Exactly solvable pieces for the spin-5/2 Heisenberg model on a six-coordinated trigonal net, J = (1, 1, 1/2)

Spins 5/2 sit on an infinite six-coordinated trigonal net. Its 3D cell has three sites (A1 to A3), and A2(0,0,−1) is A2 shifted by (0,0,−1) cells. Each cell's nine bonds form three symmetry classes:
class 1, J₁ = 1: A1–A2(0,0,−1), A1–A3(0,0,1), A2–A3 (making chains)
class 2, J₂ = 1: A1–A2, A1–A3, A2–A3(0,0,1) (making chains)
class 3, J₃ = 1/2: A1–A2(0,−1,0), A1–A3(−1,−1,0), A2–A3(−1,0,1) (making chains)
H = Σ J Sᵢ·Sⱼ counts each bond once, with ħ = 1. Bound the ground-state energy per site, e.

Decimal bounds are rounded outwards (lower ones down, upper ones up). Gaps and percentages come from the printed numbers.

Let cₖ be the mean of ⟨S·S⟩ over class k. The classes have 1, 1 and 1 bonds per site, so e = c₁ + c₂ + (1/2)c₃. An operator inequality on a small piece, averaged over its symmetry copies, constrains c₁, c₂ and c₃ in any state. Minimizing e under such constraints gives a lower bound. A piece's sites are numbered as listed, and a sum of spins shares its letter with its quantum number.

Single bonds allow −35/4 ≤ c₁, c₂, c₃ ≤ 25/4, so e ≥ −175/8, with the optimum c = (−35/4, −35/4, −35/4).

Stars.
(a) On the four-arm star {A1, A2, A3, A2(0,0,−1), A3(0,0,1)}, K = S₂+S₃+S₄+S₅ and T = S₁+K give S₁·K = (1/2)T(T+1) − (1/2)K(K+1) − 35/8, with minimum −55/2 at (K, T) = (10, 15/2) (next −25 at (9, 13/2), then −45/2 at (8, 11/2)). Its bonds 1–4, 1–5 (class 1) and 1–2, 1–3 (class 2) give 2c₁ + 2c₂ ≥ −55/2, which the last optimum's −35 violates.
(b) On the six-arm star {A1, A2, A3, A2(0,−1,0), A2(0,0,−1), A3(0,0,1), A3(−1,−1,0)}, K = S₂+…+S₇ and T = S₁+K give S₁·K = (1/2)T(T+1) − (1/2)K(K+1) − 35/8, with minimum −40 at (K, T) = (15, 25/2) (next −75/2 at (14, 23/2), then −35 at (13, 21/2)). Its bonds 1–5, 1–6 (class 1), 1–2, 1–3 (class 2) and 1–4, 1–7 (class 3) give 2c₁ + 2c₂ + 2c₃ ≥ −40, which the last optimum's −105/2 violates.
By (a) and (b), e = (1/4)(2c₁ + 2c₂) + (1/4)(2c₁ + 2c₂ + 2c₃) ≥ −55/8 − 10 = −135/8, now at c = (−15/2, −25/4, −25/4).

Simplices.
(c) On the triangle {A1, A2, A3}, T = S₁+S₂+S₃ gives S₁·S₂ + S₁·S₃ + S₂·S₃ = (1/2)T(T+1) − 105/8, with minimum −51/4 at T = 1/2 (next −45/4 at 3/2, then −35/4 at 5/2). Its bonds 2–3 (class 1) and 1–2, 1–3 (class 2) give c₁ + 2c₂ ≥ −51/4, which the last optimum's −20 violates.
The new optimum also rests on a piece of an earlier kind.
(d) The four-arm star {A1, A2(0,−1,0), A2(0,0,−1), A3(0,0,1), A3(−1,−1,0)} has the levels of (a). Its bonds 1–3, 1–4 (class 1) and 1–2, 1–5 (class 3) give 2c₁ + 2c₃ ≥ −55/2, which the last optimum's −55/2 just meets.
By (d) and (c), e = (1/4)(2c₁ + 2c₃) + (1/2)(c₁ + 2c₂) ≥ −55/8 − 51/8 = −53/4, now at c = (−25/4, −13/4, −15/2).

Complete multipartite pieces gain nothing, as c = (−25/4, −13/4, −15/2) still satisfies the one inequality kept for these pieces: 2c₁ + 2c₂ ≥ −30, from equal weights on the square {A1, A2, A3, A3(0,0,1)} (opposite corners first).

Pieces with weighted inner bonds.
(e) On the bow tie {A1, A2, A3(0,0,1), A3, A2(0,0,−1)}, K = S₂+S₃, L = S₄+S₅, M = K+L and T = S₁+M give 8S₁·M + 5S₄·S₅ + 5S₂·S₃ = 4T(T+1) − 4M(M+1) + (5/2)L(L+1) + (5/2)K(K+1) − 245/2, with minimum −335/2 at (K, L, M, T) = (3, 3, 6, 7/2), (3, 4, 7, 9/2) and (4, 4, 8, 11/2) (next −325/2), up to swapping like groups of sites. Its bonds 1–3, 1–5 (class 1) and 1–2, 1–4, 2–3, 4–5 (class 2), counted with their weights, give 16c₁ + 26c₂ ≥ −335/2, which the last optimum's −369/2 violates.
(f) On the 7-site piece {A1, A2(0,−1,0), A2(0,0,−1), A3(0,0,1), A3(−1,−1,0), A2, A3}, K = S₆+S₇, L = S₂+S₃+S₄+S₅+K and T = S₁+L give 4S₁·L + 5S₆·S₇ = 2T(T+1) − 2L(L+1) + (5/2)K(K+1) − 245/4, with minimum −635/4 at (K, L, T) = (1, 11, 17/2) and (2, 12, 19/2) (next −615/4 at (0, 10, 15/2) and (3, 13, 21/2)). Its bonds 1–3, 1–4, 6–7 (class 1), 1–6, 1–7 (class 2) and 1–2, 1–5 (class 3), counted with their weights, give 13c₁ + 8c₂ + 8c₃ ≥ −635/4, which the last optimum's −669/4 violates.
(g) On the 7-site piece {A1, A2(0,−1,0), A3(−1,−1,0), A2, A3(0,0,1), A3, A2(0,0,−1)}, K = S₄+S₅, L = S₆+S₇, M = S₂+S₃+K+L and T = S₁+M give 8S₁·M + 5S₆·S₇ + 5S₄·S₅ = 4T(T+1) − 4M(M+1) + (5/2)L(L+1) + (5/2)K(K+1) − 245/2, with minimum −535/2 at (K, L, M, T) = (3, 3, 11, 17/2), (3, 4, 12, 19/2) and (4, 4, 13, 21/2) (next −525/2), up to swapping like groups of sites. Its bonds 1–5, 1–7 (class 1), 1–4, 1–6, 4–5, 6–7 (class 2) and 1–2, 1–3 (class 3), counted with their weights, give 16c₁ + 26c₂ + 16c₃ ≥ −535/2, which the last optimum's −609/2 violates.
By (e), (f) and (g), e = (11/672)(16c₁ + 26c₂) + (1/21)(13c₁ + 8c₂ + 8c₃) + (5/672)(16c₁ + 26c₂ + 16c₃) ≥ −3685/1344 − 635/84 − 2675/1344 = −295/24, now at c = (−85/12, −25/12, −25/4).

Trial states give upper bounds.
Point the spins in a plane, with A1 at 0°, A2 at 100°, A3 at 260°, and turn them by 240°, 240° and 300° per cell along the three axes. Then c₁ = (25/4)cos 160°, c₂ = (25/4)cos 100° and c₃ = (25/4)cos 140°, so e ≤ −9.3522.
Put A3 down and A1 and A2 up in every cell. Then 2 of 3, 2 of 3 and 2 of 3 bonds are antiparallel, so c = (−25/12, −25/12, −25/12) and e ≤ −125/24 < −5.2083.
On each antiparallel bond, with i up and j down, now apply exp(−2iθ SˣᵢSʸⱼ), and write s = sin θ, u = cos θ. These gates commute, and a partner of spin S shortens a site's mean spin by u^(2S). Summing 2S over a site's partners gives m = 15 (A1, A2) and 30 (A3). With g = uᵐ⁻¹, a gated bond's ⟨S·S⟩ is multiplied by gᵢgⱼ + s(gᵢ + gⱼ), and any other's by u^(2S) for each partner that its ends don't share:
  c₁ = (25/12)u²⁰ − (25/6)u⁴³ − (25/6)su¹⁴ − (25/6)su²⁹
  c₂ = (25/12)u¹⁰ − (25/6)u⁴³ − (25/6)su¹⁴ − (25/6)su²⁹
  c₃ = (25/12)u³⁰ − (25/6)u⁴³ − (25/6)su¹⁴ − (25/6)su²⁹
At s = 0.06, c ≈ (−2.3273, −2.2907, −2.3632) and e ≤ −5.7996.

Each row keeps the pieces above it, except in the last column. Gaps run from the exact fractions above to the −9.3522 of the coplanar state, relative to its magnitude.
pieces added | inequalities kept for these pieces (the strongest for each left side) | e ≥ | gap | e ≥ from these and single bonds
single bonds | 6 | −21.8750 | 134% | −21.8750
stars | 16 | −16.8750 | 80% | −16.8750
simplices | 1 | −13.2500 | 42% | −15.1250
complete multipartite pieces | 1 | −13.2500 | 42% | −19.3750
pieces with weighted inner bonds | 156 | −12.2917 | 31% | −12.2917
The last column also rests on:
  for simplices, e = (1/2)c₁ + (1/2)c₃ + (1/2)(c₁ + 2c₂) ≥ −35/8 − 35/8 − 51/8 = −121/8
  for complete multipartite pieces, e = (1/2)c₃ + (1/2)(2c₁ + 2c₂) ≥ −35/8 − 15 = −155/8
Of the inequalities kept in all rows together, 166 aren't printed above, as no bound in the table needs them.

So −12.2917 ≤ e ≤ −9.3522. The coplanar state, with c ≈ (−5.87308, −1.08530, −4.78778), leaves slack 45.3129 in (e), 35.4153 in (f) and 68.7084 in (g). Multiplied by 11/672, 1/21 and 5/672, that is 25.2%, 57.4% and 17.4% of the gap of 2.9395. With e ≤ −9.3522, single bonds and the lettered inequalities force c₁ ≤ 0.499; −6.625 ≤ c₂ ≤ 1.898; c₃ ≤ 0.911.

Varying J₃ alone also uses:
  c₁ + 2c₃ ≥ −85/4, from equal weights on the three-arm star {A1, A2(0,−1,0), A2(0,0,−1), A3(−1,−1,0)}
  13c₁ + 8c₂ ≥ −435/4, from weights 5 (4–5) and 4 (1–2, 1–3, 1–4, 1–5) on the 5-site piece {A1, A2(0,0,−1), A3(0,0,1), A2, A3}
  8c₁ + 13c₂ + 16c₃ ≥ −775/4, from weights 8 (1–2, 1–3, 1–4, 1–5) and 5 (4–5) on the 5-site piece {A1, A2(0,−1,0), A3(−1,−1,0), A2, A3(0,0,1)}
The bound is then a broken line:
J₃ | optimal c | e ≥
0 to 16/21 | (−85/12, −25/12, −25/4) | −55/6 − (25/4)J₃
16/21 to 1 | (−355/52, −95/52, −90/13) | −225/26 − (90/13)J₃
1 to 2 | (−25/4, −95/52, −15/2) | −105/13 − (15/2)J₃